Partition function of an Ising ferromagnet on a small-world ring

Spins σ = ±1 on sites a to h have H = −ΣJσσ′ over 15 bonds.
J = 1: ab, ad, ag, cd, gh
J = 2: ac, bc, cg, ef
J = 3: af, ah, ce, cf, de, fg
Bound ln Z at kT = 6.

Bounds are rounded outwards (lower ones down, upper ones up), and the gaps between them come from the printed numbers.

As a trial state, keep only the tree af, ah, bc, ce, cf, de, fg. Correlations multiply along it, with t₁ = tanh(1/6) = 0.1651, t₂ = tanh(1/3) = 0.3215 and t₃ = tanh(1/2) = 0.4621, so the other bonds' J⟨σσ⟩ are: ab via fc, t₂t₃²; ac via f, 2t₃²; ad via fce, t₃⁴; ag via f, t₃²; cd via e, t₃²; cg via f, 2t₃²; ef via c, 2t₃²; gh via fa, t₃³. Gibbs–Bogoliubov adds (8t₃² + t₂t₃² + t₃³ + t₃⁴)/T to 8 ln 2 + 6 ln cosh(1/2) + ln cosh(1/3), so ln Z ≥ 6.640. Retuning the tree's correlations gives 6.946, with cf moving most, to 0.88.

If a random tree contains each bond with probability ρ, then H is the mean of tree models with couplings J/ρ, and convexity bounds ln Z from above. With the three trees
ac, bc, cd, cf, cg, ef, gh
ab, ad, af, ah, ce, de, fg
af, ag, ah, bc, ce, cf, de
equally likely, ln Z ≤ 8 ln 2 + (7/3) ln cosh(1/2) + ln cosh(1) + (10/3) ln cosh(3/4) + (1/3) ln cosh(3/2) ≤ 7.406. Weighting all spanning trees by Π|J| makes ρ = |J| times the effective resistance: it runs from about 0.22 on ag to about 0.79 on ah. The unrounded values give 7.401.

Any n sites can hold Σρ ≤ n − 1, and within that limit the best ρ evens out |J|/ρ. Taking the densest part each time, and then contracting it, gives the bonds among a, c, d, e, f, g, with Σ|J| = 24 for five tree bonds; then ah, gh, with Σ|J| = 4 for one tree bond; then ab, bc, with Σ|J| = 3 for one tree bond. So ln Z ≤ 8 ln 2 + 5 ln cosh(4/5) + ln cosh(2/3) + ln cosh(1/2) ≤ 7.327, whatever the signs.

Splitting Z by the relative signs of some spins merges them into one, which feels the sum of their fields. Each line bounds one branch's ln Z with its own best ρ, after any constant ΣJσσ′/T among the merged spins.
a = c: field 3b + 2d + 3e + 6f + 3g + 3h; 1/3 + 7 ln 2 + 2 ln cosh(1) + 2 ln cosh(5/6) + ln cosh(2/3) + ln cosh(1/2) ≤ 7.007
a = −c: field −b − 3e − g + 3h; −1/3 + 7 ln 2 + 4 ln cosh(13/24) + ln cosh(1/2) + ln cosh(1/6) ≤ 5.213
a = c = e: field 3b + 5d + 8f + 3g + 3h; 5/6 + 6 ln 2 + ln cosh(4/3) + ln cosh(1) + ln cosh(5/6) + ln cosh(2/3) + ln cosh(1/2) ≤ 6.775
a = c = −e: field 3b − d + 4f + 3g + 3h; −1/6 + 6 ln 2 + 2 ln cosh(5/6) + ln cosh(2/3) + ln cosh(1/2) + ln cosh(1/6) ≤ 4.961
a = −c = e: field −b + 3d + 2f − g + 3h; −5/6 + 6 ln 2 + 3 ln cosh(5/9) + ln cosh(1/2) + ln cosh(1/6) ≤ 3.901
a = −c = −e: field −b − 3d − 2f − g + 3h; 1/6 + 6 ln 2 + 3 ln cosh(5/9) + ln cosh(1/2) + ln cosh(1/6) ≤ 4.901
The table sums Z over these branches and those of further splits, giving each its own retuned tree for the lower bound. The spins are picked greedily for the upper bound, in an untimed search. Gaps are relative to ln Z − 8 ln 2, which by enumeration is 1.486.
spins merged | ln Z ≥ | ln Z ≤ | gap | time
ac | 6.995 | 7.161 | 11% | 0.06 s
ace | 7.014 | 7.092 | 5.2% | 0.08 s
aceg | 7.031 | 7.032 | 0.067% | 0.02 s

Of nine rings of 3 bonds, none is frustrated; of 15 rings of 4 bonds, none is frustrated. Enumeration gives the levels −31 (×2), −25 (×2), −23 (×2), −21 (×2), … and ln Z = 7.031. Bethe's choice ρ = 1 gives 6.553, which the bounds already show to be too low. At other temperatures, without branching, ln Z is bounded as follows.
T | tree ≥ | exact | reweighted ≤
24 | 5.60 | 5.62 | 5.67
12 | 5.80 | 5.86 | 6.03
3 | 11.28 | 11.29 | 11.43
3/2 | 21.38 | 21.38 | 21.40